Building the Kantorovich potential of three electrons on 13 sites of a Lieb lattice

A finite lattice model has three electrons, at most one per site. The sites are A (2,0), B (3,0), C (4,0), D (3,1), E (0,2), F (1,2), G (2,2), H (3,2), J (4,2), K (5,2), L (1,3), M (3,3), P (3,4):

      A B C
        D
  E F G H J K
    L   M
        P

The softened Coulomb pair energy 500/√(r² + 4) is rounded to w = 224, 204, 177, 167, 144, 139, 134, 121, 112, 109, 107, 102, 93 at squared distances r² = 1, 2, 4, 5, 8, 9, 10, 13, 16, 17, 18, 20, 25. The mean occupations are ρ = A 0.2, B 0.1, C 0.2, D 0.2, E 0.2, F 0.1, G 0.2, H 0.3, J 0.4, K 0.2, L 0.2, M 0.4, P 0.3. A plan is a mixture of configurations (lists of occupied sites) with these means, and V is the least mean repulsion of any plan. No quantum state with these occupations has less.

The pair energies are
    B   C   D   E   F   G   H   J   K   L   M   P
A 224 177 204 144 167 177 167 144 121 134 134 109
B     224 224 121 144 167 177 167 144 121 139 112
C         204 102 121 144 167 177 167 107 134 109
D             134 167 204 224 204 167 144 177 139
E                 224 177 139 112  93 204 134 121
F                     224 177 139 112 224 167 144
G                         224 177 139 204 204 167
H                             224 177 167 224 177
J                                 224 134 204 167
K                                     109 167 144
L                                         177 167
M                                             224

Given any potential u on the sites, call a configuration's repulsion minus its sum of u its net energy. If c is the lowest of the 286 net energies, averaging gives V ≥ c + Σ u_i ρ_i. Start from the Hartree potential Σ_{j≠i} w_ij ρ_j, rounded: u = A 425, B 469, C 422, D 512, E 382, F 481, G 518, H 521, J 464, K 438, L 440, M 472, P 426. The lowest is BFK, with c = 400 − 469 − 481 − 438 = −988, so V ≥ −988 + 1380.9 = 392.9.

If every lowest configuration has at most k electrons in a set S, but ρ(S) > k, raising u on S by δ gains δ(ρ(S) − k), until a fuller configuration ties. Each step scans many sets for an S with a large gain. It lists the configurations that are lowest, then one that ties with them soonest and its present net energy.
1. S = ACEJKMP has ρ = 1.9 but gets 1 from BFK. CFP has 2 there, at 374 − 422 − 481 − 426 = −955, so δ = 33. Now u = (458, 469, 455, 512, 415, 481, 518, 521, 497, 471, 440, 505, 459), c = −1021, V ≥ 422.6.
2. S = HJLMP has ρ = 1.6 but gets at most 1 from BFK, CFP. AJP has 2 there, at 420 − 458 − 497 − 459 = −994, so δ = 27. Now u = (458, 469, 455, 512, 415, 481, 518, 548, 524, 471, 467, 532, 486), c = −1048, V ≥ 438.8.
3. S = DEGHJLM has ρ = 1.9 but gets at most 1 from AJP, CFP. BJL has 2 there, at 422 − 469 − 524 − 467 = −1038, so δ = 10. Now u = (458, 469, 455, 522, 425, 481, 528, 558, 534, 471, 477, 542, 486), c = −1058, V ≥ 447.8.
4. S = DEGH has ρ = 0.9 but gets none from AJP, BJL. HKL has 1 there, at 453 − 558 − 471 − 477 = −1053, so δ = 5. Now u = (458, 469, 455, 527, 430, 481, 533, 563, 534, 471, 477, 542, 486), c = −1058, V ≥ 452.3.
5. S = DGHMP has ρ = 1.4 but gets at most 1 from AJP, BJL, HKL. AHP has 2 there, at 453 − 458 − 563 − 486 = −1054, so δ = 4. Now u = (458, 469, 455, 531, 430, 481, 537, 567, 534, 471, 477, 546, 490), c = −1062, V ≥ 453.9.
6. S = ABCDGHJKM has ρ = 2.2 but gets 2 from AHP, AJP, CGP, DEM, HKL. AJM has 3 there, at 482 − 458 − 534 − 546 = −1056, so δ = 6. Now u = (464, 475, 461, 537, 430, 481, 543, 573, 540, 477, 477, 552, 490), c = −1074, V ≥ 455.1.
7. S = DFGHJKMP has ρ = 2.1 but gets 2 from AHP, AJM, AJP, CGM, CGP, DEM, HKL. FHK has 3 there, at 466 − 481 − 573 − 477 = −1065, so δ = 9. Now u = (464, 475, 461, 546, 430, 490, 552, 582, 549, 486, 477, 561, 499), c = −1092, V ≥ 456.
8. S = BCDHJ has ρ = 1.2 but gets 1 from AHP, AJM, AJP, CGM, CGP, DEM, FHK, HKL. BHP has 2 there, at 466 − 475 − 582 − 499 = −1090, so δ = 2. Now u = (464, 477, 463, 548, 430, 490, 552, 584, 551, 486, 477, 561, 499), c = −1094, V ≥ 456.4.
9. S = EGHJ has ρ = 1.1 but gets 1 from AHP, AJM, AJP, BHP, CGM, CGP, DEM, DJL, FHK, HKL. EHJ has 3 there, at 475 − 430 − 584 − 551 = −1090, so δ = 4/2 = 2. Now u = (464, 477, 463, 548, 432, 490, 554, 586, 553, 486, 477, 561, 499), c = −1096, V ≥ 456.6.

The lowest configurations can now be mixed into ρ, and such a plan attains the bound:
probability | configuration | repulsion | sum of u
0.2 | AJP | 144 + 109 + 167 = 420 | 1516
0.2 | CGM | 144 + 134 + 204 = 482 | 1578
0.1 | BHP | 177 + 112 + 177 = 466 | 1562
0.1 | DEM | 134 + 177 + 134 = 445 | 1541
0.1 | DJL | 204 + 144 + 134 = 482 | 1578
0.1 | EJM | 112 + 134 + 204 = 450 | 1546
0.1 | FHK | 177 + 112 + 177 = 466 | 1562
0.1 | HKL | 177 + 167 + 109 = 453 | 1549
Hence V = 0.2·420 + 0.2·482 + 0.1·466 + 0.1·445 + 0.1·482 + 0.1·450 + 0.1·466 + 0.1·453 = 456.6, which is 233.57 below the mean field, Σ_{i<j} w_ij ρ_i ρ_j = 690.17. Relative to that 233.57, the gap was 27% initially, 7.6% after step 2, 1.2% after step 5, 0.26% after step 7 and 0.086% after step 8.

An error in the potential leaves the bound valid, at this price:
change | a lowest configuration | change in c | change in Σ u_i ρ_i | loss
u_J + 5 | AJM | −5 | 2 | 3
u_J − 5 | AHP | 0 | −2 | 2
u_P + 5 | AHP | −5 | 1.5 | 3.5
u_P − 5 | AJM | 0 | −1.5 | 1.5
u_D + 5 | DEM | −5 | 1 | 4
u_D − 5 | AHP | 0 | −1 | 1
u_K + 5 | FHK | −5 | 1 | 4
u_K − 5 | AHP | 0 | −1 | 1